Carrying a lower bound's operators from one geometry to the next: 6 electrons in 5 orbitals of ethynol with its C2–O bond stretched to 1.55 Å

Ethynol (C₂H₂O, SMILES C#CO, with its heavy atoms numbered from the left), with its C2–O bond stretched from 1.30 to 1.55 Å. Bond lengths in Å: C1–C2 1.20. We keep 6 electrons in 5 atom-centred combinations of RHF/6-31G orbitals, and freeze the other 16. They are 1 = sp(C2→O), 2 = sp(O→C2), 3 = p(O), 4 = p(C1), 5 = p(C2).

Let a_p and b_p remove an up and a down electron from orbital p, and E_pq = a_p†a_q + b_p†b_q. Then H = Σ h_pq E_pq + ½ Σ (pq|rs) (E_pq E_rs − δ_qr E_ps) is defined by these rounded integrals, with h_pq = h_qp and (pq|rs) = (qp|rs) = (rs|pq). Any others are set to zero. That can drop small repulsion integrals, apart from their mean field, which we add to h. With that and the rounding, this H is only a model of the active space. Energies are in millihartree.
h11 = −2685, h22 = −3252, h33 = −2920, h44 = −1589, h55 = −2259, h12 = −322, h34 = 2, h35 = −65, h45 = −148
(11|11) = 785, (11|22) = 485, (11|33) = 395, (11|44) = 307, (11|55) = 620, (22|22) = 963, (22|33) = 763, (22|44) = 199, (22|55) = 356, (33|33) = 789, (33|44) = 184, (33|55) = 311, (44|44) = 629, (44|55) = 353, (55|55) = 649
(12|12) = 12, (13|13) = 3, (14|14) = 3, (15|15) = 79, (23|23) = 60, (35|35) = 2, (45|45) = 6
(11|12) = 16, (11|45) = −19, (22|12) = −21, (22|34) = 7, (22|35) = −5, (22|45) = −9, (33|12) = −23, (33|34) = 7, (33|35) = −9, (33|45) = −7, (44|34) = 4, (44|35) = −6, (44|45) = −9, (55|12) = 4, (55|35) = −7, (55|45) = −9
(12|35) = 4, (13|15) = 7, (13|25) = 2, (14|15) = −10, (14|23) = −2, (15|23) = 14, (15|25) = 2, (23|25) = 2

E₀ is the lowest energy of this finite-basis H for 6 electrons with total spin 0. ⟨H⟩ is linear in the moments γ_pq = ⟨E_pq⟩ and Γ(pq|rs) = ⟨E_pq E_rs⟩ − δ_qr γ_ps, the spin-free one- and two-electron reduced density matrices (RDMs). As H is real, we can take the state to be real, with γ_pq = γ_qp and Γ(pq|rs) = Γ(rs|pq) = Γ(qp|sr). Minimizing ⟨H⟩ over all values of the moments that meet a chosen set of necessary conditions is a semidefinite program, and gives a lower bound (the variational 2-RDM method, or bootstrap).

Our operators are the excitations E_pq, the triplet excitations M_pq = √6 b_p†a_q, the singlet pairs S_pq = b_q a_p + b_p a_q, the triplet pairs T_pq = √6 a_q a_p, the hole pairs S† and T†, and c_p = √2 a_p and c†. The square roots only clear fractions. Averaging a state over all directions of its spin leaves γ and Γ unchanged, so we always do so, for trial states too. Then γ and Γ determine the averages of our operators' products. Normal ordering gives
⟨M_pq†M_rs⟩ = 3δ_pr γ_qs − Γ(qp|rs) − 2Γ(qs|rp)
⟨S_pq†S_rs⟩ = Γ(pr|qs) + Γ(ps|qr)
For holes, add 2δ_pq w_rs + 2δ_rs w_pq − δ_ps w_rq − δ_rq w_ps to each Γ(pq|rs), where w = δ − γ.

The N-representability conditions that we impose are:
- Sum rules, two for the number of electrons and one for the total spin: Σ γ_pp = 6, Σ_r Γ(pq|rr) = 5γ_pq and Σ_r Γ(pr|rq) = −γ_pq.
- Box bounds: 0 ≤ γ_pp ≤ 2, 0 ≤ Γ(pp|qq) ≤ 4, and any other γ is within ±1 and Γ within ±2.
- ⟨A†A⟩ ≥ 0 for each single operator A above.
- The square O†O has ⟨O†O⟩ ≥ 0 for every real combination O of the operators in a chosen basis, so that their moment matrix ⟨A†B⟩ is positive semidefinite. It has a block for each type of operator, and the constant 1 counts as type E. Complete blocks give the P (S, T), Q (S†, T†) and G (E, M) conditions.

This H is small enough to diagonalize, so we do that first. To make a trial state, we take the main kets of the exact lowest state, and optimize and round their amplitudes. This trial state, which we don't normalize, gives an upper bound. In its kets, pq creates the singlet pair a_p†b_q† + a_q†b_p†, and pp creates a_p†b_p†.
ψ = 100|12 33 45⟩ + 89|22 33 45⟩ + 72|12 33 44⟩ + 63|12 33 55⟩ + 63|22 33 55⟩ + 62|22 33 44⟩ + 61|11 33 45⟩ + 50|11 33 44⟩ + 37|11 33 55⟩ − 27|22 34 55⟩ + 20|22 35 44⟩ − 18|12 34 55⟩ + 15|12 35 44⟩ − 8|11 34 55⟩ + 7|11 35 44⟩ + 7|15 24 33⟩ + 4|22 44 55⟩ − 3|11 22 44⟩ − 3|11 22 45⟩ + 2|12 44 55⟩ − 2|33 44 55⟩
Its energy is U ≈ −10175.414, and its correlation energy, counted from the determinant of its most occupied natural orbitals, is 57. The orbitals hold 0.85, 1.15, 1.95, 1.06 and 0.99 electrons. By the gap we mean U minus the lower bound, and by a gain or loss a rise or fall of the lower bound. We also solve with complete blocks beforehand, and use that bound and E₀ to judge our progress and decide when to stop.

We start from 25 operators, and add 25 by a quick search that, after each solve, takes the candidate with the highest estimated gain per operator. That gives this basis:
Complete blocks: S, T
Block E: E21, E22, E43, E55
Block M: M12, M22
Block S†: all but S14†, S23† and S24†
Block T†: all but T14†, T34† and T45†
The bound is then −10223.2.

At each step we look for single operators or small groups that would rule out the current minimizer, and shortlist them, mainly by cheap estimates that use ψ. We try each candidate by solving again, and keep the one that raises the bound most per operator. Those that we show or work through are picked afterwards: the winner, and a sample that favours large gains and violations. Choices are made before rounding, and ties or very near ties are broken arbitrarily. Gains, losses and computed bounds follow from the rounded gaps, so a very small gain or loss shows as zero. Moments, matrix entries, weights and other diagnostics are each rounded from unrounded values, so they can disagree in the last digits, or show as zero when small. Numbers are computed in floating point unless they are called proved. Proved bounds are rounded outwards, and the windows between them come from the printed numbers, as do percentages. By the minimizer we mean the optimal moments, taken near their analytic centre if they aren't unique.

The dual solution is a certificate: it writes ⟨H⟩ as the bound plus nonnegative terms, such as weighted squares. A term's slack is its value in ψ, so the slacks add up to the gap and show where the bound, or ψ, falls short. In a tight certificate, an operator's square can therefore have a large weight only if the operator nearly annihilates ψ. A certificate's split into squares isn't unique, so squares that we quote in different places can come from different splits. If a square averages to −v at the minimizer, forcing it up to zero should raise the bound by about kv²/2, where k is its stiffness. A new operator often gains more than that, since it allows other squares too. One extra solve gives the stiffness of every square: 1/k = gᵀ(∇²Φ)⁻¹g, where g is the gradient of that average with respect to the independent moments, and Φ = −μ Σ log det is the interior-point solver's barrier, summed over the blocks and scalar inequalities, at the central path's point with μ = gap/200.

Step 1. The gap is 47.8. We try 33 candidates, and show 9.
The off-diagonal moments that lower the minimizer's energy most, relative to ψ, are γ35 = 0.35 (0.21 in ψ; coefficient −130 in ⟨H⟩, counting every term with this moment), Γ(15|32) = −0.26 (−0.12 in ψ; coefficient 28 in ⟨H⟩) and Γ(22|34) = −0.50 (−0.26 in ψ; coefficient 14 in ⟨H⟩).
add | lowest eigenvector of the enlarged matrix | eigenvalue −v | eigenvector's square in ψ | k | kv²/2 | gain
E11, E33 | 0.5 E21 + 0.5 E11 − 0.5 E33 − 0.3 E22 + … | −0.19 | 0.061 | 390 | 7.0 | 15.2
E11, E33, E35 | 0.5 E33 − 0.4 E11 − 0.4 E21 + 0.4 E22 + … | −0.22 | 0.082 | 430 | 10 | 19.1
E35 | 0.7 E35 − 0.6 E22 + 0.3 E55 + 0.1 E21 + … | −0.10 | 0.080 | 560 | 2.8 | 2.8
E54 | 0.6 E55 − 0.6 E22 + 0.4 E21 − 0.3 E54 + … | −0.070 | 0.033 | 1600 | 3.9 | 4.1
M21, M44, M54 | 0.6 M54 − 0.6 M21 + 0.4 M44 + 0.3 M22 + … | −0.24 | 0.015 | 120 | 3.5 | 5.5
S14† | 0.8 S15† + 0.6 S14† + 0.2 S13† − 0.04 S25† | −0.11 | 0.035 | 170 | 1.0 | 2.4
S24† | 0.8 S15† − 0.4 S24† + 0.3 S25† + 0.2 S13† | −0.0075 | 0.037 | 140 | <0.1 | 0.0
T14† | 0.7 T23† + 0.5 T14† + 0.3 T15† + 0.2 T25† + … | −0.23 | 0.026 | 16 | 0.4 | 1.0
T34† | 0.7 T34† + 0.7 T12† − 0.04 T35† | −0.13 | 0.002 | 20 | 0.2 | 0.3
We keep E11 and E33. The new certificate has E33 in the square of E21 + 0.84 E11 − 0.66 E33 − 0.65 E22 + …, with weight 84.

Step 2. The gap is 32.6. We try 30 candidates, and show 9.
Slack in each block or other part of the certificate, leaving out any that rounds to zero: single operators 3.5, E 9.1, M 1.1, S 8.5, S† 3.9, T 3.1, T† 3.4.
Terms with most slack, taking at most one from each block: the square of E21 + 0.84 E11 − 0.66 E33 − 0.65 E22 + … with weight 84 has 9; the square of S23† with weight 206 has 2.9; the square of S15 − 0.56 S25 − 0.11 S24 − 0.09 S13 + … with weight 92 has 2.8.
Off the diagonal, the energy is lowered most by γ35 = 0.30 (0.21 in ψ; coefficient −130 in ⟨H⟩), Γ(15|51) = −0.51 (−0.45 in ψ; coefficient 79 in ⟨H⟩), Γ(22|34) = −0.45 (−0.26 in ψ; coefficient 14 in ⟨H⟩) and Γ(15|32) = −0.19 (−0.12 in ψ; coefficient 28 in ⟨H⟩).
add | eigenvector | −v | in ψ | k | kv²/2 | gain
E12 | 0.6 E11 − 0.5 E22 + 0.4 E21 − 0.3 E12 + … | −0.041 | 0.026 | 4300 | 3.6 | 5.2
E35 | 0.7 E35 − 0.5 E22 + 0.3 E55 + 0.3 E21 + … | −0.068 | 0.042 | 1300 | 3.0 | 3.9
M11, M44, M54 | 0.6 M54 + 0.6 M12 + 0.4 M44 − 0.3 M11 + … | −0.18 | 0.023 | 130 | 2.1 | 3.4
M21 | 0.9 M21 − 0.4 M22 + 0.09 M12 | −0.015 | 0.013 | 820 | 0.1 | 0.4
M44, M54 | 0.6 M54 + 0.6 M12 + 0.4 M22 + 0.4 M44 | −0.16 | 0.025 | 120 | 1.5 | 2.1
M45 | 0.8 M12 + 0.6 M22 − 0.1 M45 | −0.019 | 0.037 | 1200 | 0.2 | 0.3
S14† | 0.7 S15† + 0.7 S14† − 0.2 S13† + … | −0.028 | 0.036 | 640 | 0.3 | 0.8
S23† | 0.9 S23† + 0.5 S13† + … | −0.045 | 0.0007 | 1100 | 1.1 | 5.7
T14† | 0.7 T23† + 0.5 T14† − 0.4 T13† + 0.3 T24† + … | −0.15 | 0.047 | 39 | 0.4 | 0.3
We keep S23†, which puts a singlet pair into sp(O→C2) and p(O). To see why S23† and S25† go together, note that S23†|12 34 55⟩ = S25†|12 33 45⟩. These kets have amplitudes −18 and 100 in ψ, so they cancel in S23† + 0.18 S25†. Its square averages to 0.00043 in ψ, against 0.014 for S23† alone. The new certificate has S23† in the square of S23† + 0.15 S13† + 0.07 S25† − 0.04 S15†, with weight 241, and its cross terms with S23† supply −32 of the coefficient −130 of γ35 in ⟨H⟩.

In tables, O combines the new operators, and perhaps some already in the basis, so that its square has a negative average at the minimizer.

Steps 3 to 6, showing only what we keep:
step | gap | add | O | ⟨O†O⟩ | in ψ | gain
3 | 26.87 | E12 | E11 − E22 + 0.8 E21 − 0.6 E12 − 0.3 E43 | −0.085 | 0.060 | 5.03
4 | 21.84 | 1 | E22 − 0.7 E21 + 0.7 E33 − 1.9 | −0.042 | 0.044 | 8.59
5 | 13.25 | E35 | E35 − 0.3 E22 + 0.3 E55 − 0.2 E11 | −0.024 | 0.0035 | 2.30
6 | 10.95 | M21, M45 | M21 − 0.6 M22 + 0.3 M45 | −0.11 | 0.066 | 2.51

With 8 operators added, the gap is 8.44. We stop here, and accept this gap against the 2.843 that complete blocks would leave. We try removing each operator in turn, and drop T23 and T45, which add little. The gap is then 8.49.

The sum-of-squares certificate for the conditions that we chose, rounded to rational numbers and verified in exact arithmetic, proves E₀ ≥ −10183.91. These are some of its main squares:
weight | operator | slack
390 | E22 − 0.51 E21 + 0.39 E33 − 1.46 + … | 0.6
123 | S44† + 0.5 S45† − 0.2 S55† − 0.06 S34† + … | 0.3
63 | S45 − 0.95 S44 − 0.47 S55 − 0.14 S11 + … | 0.5
49 | M22 − 0.82 M21 + 0.55 M12 − 0.11 M45 | 0.4
The operator E22 − 1.2 E21 takes an electron from the antibonding combination of sp(O→C2) and sp(C2→O), φ2 − 1.2φ1 (where φ_p is orbital p), which holds only 0.04 electrons. So its square averages to only 0.14 in ψ, against 1.7 for E22 alone.
The operator S44† + S45† puts an electron into the bonding combination of p(C1) and p(C2), φ4 + φ5, which already holds 1.94 electrons. So its square averages to only 0.15 in ψ, against 0.56 for S44† alone.
The operator S45 − S44 takes an electron from the antibonding combination of p(C2) and p(C1), φ5 − φ4, which holds only 0.11 electrons. So its square averages to only 0.12 in ψ, against 1.3 for S45 alone.

With the trial state, we have proved −10183.91 ≤ E₀ ≤ −10175.41, a window of 8.50, or 15% of ψ's correlation energy. Our earlier diagonalization gave E₀ ≈ −10175.77, so the lower bound is off by 8.14 and the upper by 0.36.

The next geometry: 6 electrons in 5 orbitals of ethynol with its C2–O bond stretched to 1.85 Å. The orbitals are now 1 = sp(C2→O), 2 = p(O→C2), 3 = pz(O), 4 = pz(C1), 5 = pz(C2). We number each geometry's orbitals to match the last as well as we can, by their names, integrals and mean-field density, and carry each operator over by those numbers. H now has these integrals:
h11 = −2477, h22 = −2944, h33 = −2777, h44 = −1529, h55 = −2099, h12 = −146, h34 = 2, h35 = −30, h45 = −154
(11|11) = 738, (11|22) = 397, (11|33) = 340, (11|44) = 302, (11|55) = 597, (22|22) = 859, (22|33) = 731, (22|44) = 178, (22|55) = 300, (33|33) = 787, (33|44) = 167, (33|55) = 270, (44|44) = 632, (44|55) = 352, (55|55) = 644
(12|12) = 9, (13|13) = 2, (14|14) = 4, (15|15) = 73, (23|23) = 48, (45|45) = 6
(11|12) = 2, (11|45) = −18, (22|12) = −26, (22|34) = 4, (22|35) = −5, (22|45) = −6, (33|12) = −25, (33|34) = 5, (33|35) = −8, (33|45) = −5, (44|12) = −2, (44|34) = 2, (44|35) = −4, (44|45) = −9, (55|12) = −5, (55|35) = −6, (55|45) = −8
(12|35) = 2, (13|15) = 4, (14|15) = −9, (15|23) = 8

As before, we first diagonalize H, solve with complete blocks, and make a trial state:
ψ = 50|12 33 45⟩ + 34|12 33 44⟩ + 34|22 33 45⟩ + 32|12 33 55⟩ + 26|11 33 45⟩ + 26|22 33 55⟩ + 22|22 33 44⟩ + 21|11 33 44⟩ + 16|11 33 55⟩ − 7|22 34 55⟩ − 5|12 34 55⟩ + 5|15 24 33⟩ + 5|22 35 44⟩ + 4|12 35 44⟩ − 2|11 34 55⟩ − |11 22 45⟩ + |11 35 44⟩
Its energy is U ≈ −9303.890, and its correlation energy, counted from the determinant of its most occupied natural orbitals, is 76. The orbitals hold 0.92, 1.08, 1.98, 1.02 and 1.00 electrons.

With the same 56 operators, the bound is −9315.65 and the gap is 11.76. This is what removing some of them would lose, for the last H and for this one:
operator | loss before | loss now
E55 | 19.42 | 42.9
M12 | 1.64 | 2.25
S25 | 14.51 | 13.88
S33 | 0.26 | 0.15
S35 | 1.99 | 1.76
S45 | 52.0 | 72.3
S25† | 5.18 | 2.25
T12 | 7.94 | 0.00
T24 | 0.88 | 1.24
T34 | 7.94 | 0.00

We add nothing here, and accept this gap against the 4.20 that complete blocks would leave. We try removing each operator in turn, and drop E43, S13, S22, S33, T12, T13, T34 and T35, which add little. The gap is then 12.25.

The sum-of-squares certificate for the conditions that we chose, rounded to rational numbers and verified in exact arithmetic, proves E₀ ≥ −9316.15. These are some of its main squares:
weight | operator | slack
316 | E22 + 0.54 E33 − 0.4 E21 − 1.73 + … | 1.3
99 | S44† + 0.58 S45† − 0.11 S55† − 0.05 S34† + … | 0.5
83 | S44 − 0.79 S45 + 0.15 S55 + 0.07 S34 + … | 0.8
24 | M22 + 0.81 M12 − 0.79 M21 − 0.18 M45 | 0.5
The operator E22 − 1.1 E21 takes an electron from the antibonding combination of p(O→C2) and sp(C2→O), φ2 − 1.1φ1, which holds only 0.10 electrons. So its square averages to only 0.32 in ψ, against 1.5 for E22 alone.

With the trial state, we have proved −9316.15 ≤ E₀ ≤ −9303.89, a window of 12.26, or 16% of ψ's correlation energy. Our earlier diagonalization gave E₀ ≈ −9304.54, so the lower bound is off by 11.61 and the upper by 0.65.

The next geometry: 6 electrons in 5 orbitals of ethynol with its C2–O bond stretched to 2.70 Å. H now has these integrals:
h11 = −2102, h22 = −2548, h33 = −2541, h44 = −1419, h55 = −1831, h12 = 5, h34 = 1, h35 = −1, h45 = −163
(11|11) = 665, (11|22) = 258, (11|33) = 234, (11|44) = 296, (11|55) = 563, (22|22) = 759, (22|33) = 698, (22|44) = 140, (22|55) = 208, (33|33) = 796, (33|44) = 132, (33|55) = 192, (44|44) = 632, (44|55) = 350, (55|55) = 640
(12|12) = 5, (14|14) = 5, (15|15) = 66, (23|23) = 39, (45|45) = 5
(11|12) = −10, (11|45) = −16, (22|12) = −20, (22|35) = −3, (22|45) = −3, (33|12) = −20, (33|34) = 2, (33|35) = −4, (33|45) = −2, (44|12) = −4, (44|45) = −9, (55|12) = −11, (55|35) = −2, (55|45) = −8
(13|23) = −2, (14|15) = −9, (15|23) = 2

As before, we first diagonalize H, solve with complete blocks, and make a trial state:
ψ = 50|12 33 45⟩ + 32|12 33 44⟩ + 31|12 33 55⟩ + 12|11 33 45⟩ + 12|22 33 45⟩ + 10|22 33 55⟩ + 9|11 33 44⟩ + 8|15 24 33⟩ + 7|11 33 55⟩ + 7|22 33 44⟩
Its energy is U ≈ −8224.784, and its correlation energy, counted from the determinant of its most occupied natural orbitals, is 165. The orbitals hold 1.00, 1.00, 2.00, 1.01 and 0.99 electrons.

With the same 48 operators, the bound is −8246.92 and the gap is 22.14. This is what removing some of them would lose, for the last H and for this one:
operator | loss before | loss now
E11 | 3.12 | 14.9
E35 | 4.33 | 1.14
M21 | 3.30 | 0.45
S55 | 27.8 | 34.4
S13† | 0.88 | 0.64
T12† | 31.9 | 7.9

Step 1. The gap is 22.14. We try 29 candidates, and show 11.
Terms with most slack: the square of E33 + E22 − 0.43 E11 − 2.25 + … with weight 190 has 4.3; the square of S34 − 0.96 S35 + 0.07 S55 + 0.07 S44 + … with weight 18 has 2.9; the square of T12† + … with weight 75 has 2.1.
(a) The minimizer has Γ(15|52) = −0.50 (−0.24 in ψ; coefficient 0 in ⟨H⟩) and Γ(14|52) = −0.29 (−0.23 in ψ; coefficient 0 in ⟨H⟩). For A = M45, B = M12 and C = M55,
⟨A†A⟩ = 3γ55 − 2Γ(44|55) − Γ(45|54) = 0.76
⟨A†B⟩ = −Γ(12|54) − 2Γ(14|52) = 0.24, ⟨B†B⟩ = 3γ22 − 2Γ(11|22) − Γ(12|21) = 0.46
⟨A†C⟩ = −3Γ(45|55) = −1.34, ⟨B†C⟩ = −Γ(12|55) − 2Γ(15|52) = 0.38, ⟨C†C⟩ = 3γ55 − 3Γ(55|55) = 2.14
So O = A − 0.7B + 0.7C has ⟨O†O⟩ = −0.55, against 0.092 in ψ.
Adding M55 would give the enlarged matrix the lowest eigenvalue −0.42, whose eigenvector's square has stiffness 33, which suggests a gain of 2.9. It gains 3.64.
(b) The minimizer has Γ(14|51) = −0.56 (−0.46 in ψ; coefficient −18 in ⟨H⟩) and Γ(15|51) = −0.76 (−0.64 in ψ; coefficient 66 in ⟨H⟩). For A = S15† and B = S14†,
⟨A†A⟩ = 2 − γ11 − γ55 + Γ(11|55) + Γ(15|51) = 0.17
⟨A†B⟩ = −γ45 + Γ(11|45) + Γ(14|51) = −0.52, ⟨B†B⟩ = 2 − γ11 − γ44 + Γ(11|44) + Γ(14|41) = 0.71
So O = A + 0.6B has ⟨O†O⟩ = −0.20, against 0.042 in ψ.
Adding S14† would give eigenvalue −0.19 and stiffness 240, so we expect 4.3. It gains 5.45.
(c) The minimizer has Γ(11|22) = 1.086 (0.94 in ψ), Γ(11|12) = 0.298 (0.24 in ψ; coefficient −20 in ⟨H⟩), Γ(22|22) = 0.29 (0.06 in ψ), γ11 = 1.042, γ12 = 0.439, γ22 = 1.10, Γ(11|11) = 0.14, Γ(12|21) = 0.663 and Γ(12|22) = 0.261. For O = M21 + 0.7 M11 + 0.5 M22,
⟨O†O⟩ = [3γ11 − 2Γ(11|22) − Γ(12|21)] + 0.49[3γ11 − 3Γ(11|11)] + 0.25[3γ22 − 3Γ(22|22)] − 4.2Γ(11|12) + [3γ12 − 3Γ(12|22)] − 0.7[Γ(11|22) + 2Γ(12|21)] = 0.291 + 1.326 + 0.608 − 1.252 + 0.534 − 1.688 = −0.181, against 0.080 in ψ.
Adding M11 would give eigenvalue −0.17 and stiffness 18, so we expect 0.26. It gains 0.51.
Gains from other candidates: E41 and E51 → 0.94; E41, E51 and E52 → 1.58; E54 → 2.23; M44 → 2.35; M53 → 0.03; M54 → 1.43; S22 → 0.03; S14† and S24† → 7.65.
We keep S14†, which puts a singlet pair into sp(C2→O) and pz(C1). The operator S14† + S15† puts an electron into the bonding combination of pz(C1) and pz(C2), φ4 + φ5, which already holds 1.92 electrons. So its square averages to only 0.11 in ψ, against 0.68 for S14† alone. The new certificate has S14† in the square of S15† + 0.67 S14† + …, with weight 43, and its cross terms with S14† supply −59 of the coefficient −326 of γ45 in ⟨H⟩.

Step 2. The gap is 16.69. We try 29 candidates, and show 10.
Off the diagonal, the energy is lowered most by Γ(12|55) = 0.69 (0.48 in ψ; coefficient −22 in ⟨H⟩), Γ(11|45) = 0.99 (0.92 in ψ; coefficient −32 in ⟨H⟩) and Γ(12|22) = 0.276 (0.243 in ψ; coefficient −40 in ⟨H⟩).
add | eigenvector | −v | in ψ | k | kv²/2 | gain
E42, E51, E52 | 0.8 E42 + 0.5 E51 + 0.4 E52 | −0.082 | 0.059 | 250 | 0.84 | 0.73
E44, E45, E54 | 0.6 E44 − 0.5 E55 − 0.4 E45 + 0.3 E54 + … | −0.18 | 0.13 | 24 | 0.39 | 7.39
E45 | 0.7 E55 + 0.4 E45 − 0.3 E35 − 0.3 E33 + … | −0.050 | 0.079 | 2.4 | <0.01 | 2.16
E54 | 0.7 E55 + 0.5 E11 − 0.3 E54 − 0.3 E33 + … | −0.061 | 0.062 | 2000 | 3.7 | 2.33
M11 | 0.6 M22 + 0.5 M12 + 0.5 M11 + 0.4 M21 + … | −0.080 | 0.061 | 30 | 0.10 | 0.30
M35 | 0.7 M35 − 0.7 M21 + 0.1 M22 + 0.05 M12 + … | −0.35 | 0.023 | 4.9 | 0.30 | 0.30
M53 | 0.9 M12 + 0.3 M22 − 0.3 M21 − 0.1 M53 + … | −0.055 | 0.10 | 38 | 0.06 | 0.24
M55 | 0.7 M45 − 0.5 M12 + 0.4 M55 − 0.2 M21 + … | −0.19 | 0.040 | 52 | 0.94 | 1.38
S22 | 0.5 S45 + 0.5 S22 − 0.4 S55 − 0.4 S44 + … | −0.15 | 0.009 | 2.4 | 0.03 | 0.05
S24† | 0.6 S24† + 0.4 S25† + 0.4 S15† + 0.4 S13† + … | −0.22 | 0.011 | 0.10 | <0.01 | 2.20
We keep E44, E45 and E54. Note that E55|12 33 55⟩ = E54|12 33 45⟩. These kets have amplitudes 31 and 50 in ψ, so they cancel in E55 − 0.62 E54. Its square averages to 0.24 in ψ, against 1.3 for E55 alone. The new certificate has E54 in the square of E44 − 0.47 E45 + 0.46 E54 − 0.43 E55 − 0.14 + …, with weight 105, and its cross terms with E54 supply −56 of the coefficient −326 of γ45 in ⟨H⟩.

With 4 operators added, the gap is 9.30. We stop here, and accept this gap against the 4.79 that complete blocks would leave. We try removing each operator in turn, and drop E33, S23, T14, T15, T24, T25 and T24†, which add little. The gap is then 9.33.

The sum-of-squares certificate for the conditions that we chose, rounded to rational numbers and verified in exact arithmetic, proves E₀ ≥ −8234.12. These are some of its main squares:
weight | operator | slack
371 | E44 + 0.63 E11 + 0.63 E55 − 2.19 + … | 0.6
168 | E11 + 0.95 E55 − 0.3 E54 − 1.91 + … | 0.7
38 | S44 − 0.67 S45 + 0.08 S11 + 0.03 S34 + … | 0.2
30 | S45† + 0.77 S44† + 0.75 S55† + 0.1 S11† + … | 0.1

With the trial state, we have proved −8234.12 ≤ E₀ ≤ −8224.78, a window of 9.34, or 5.7% of ψ's correlation energy. Our earlier diagonalization gave E₀ ≈ −8225.33, so the lower bound is off by 8.79 and the upper by 0.55.

Here is a summary, with the gap that each H has if we give it the final basis, or complete blocks:
C2–O in Å | gap at first | added | dropped | kept | gap then | with the final basis | with complete blocks
1.55 | 47.8 | 8 | 2 | 56 | 8.49 | 46.6 | 2.843
1.85 | 11.76 | 0 | 8 | 48 | 12.25 | 23.10 | 4.20
2.7 | 22.14 | 4 | 7 | 45 | 9.33 | 9.33 | 4.79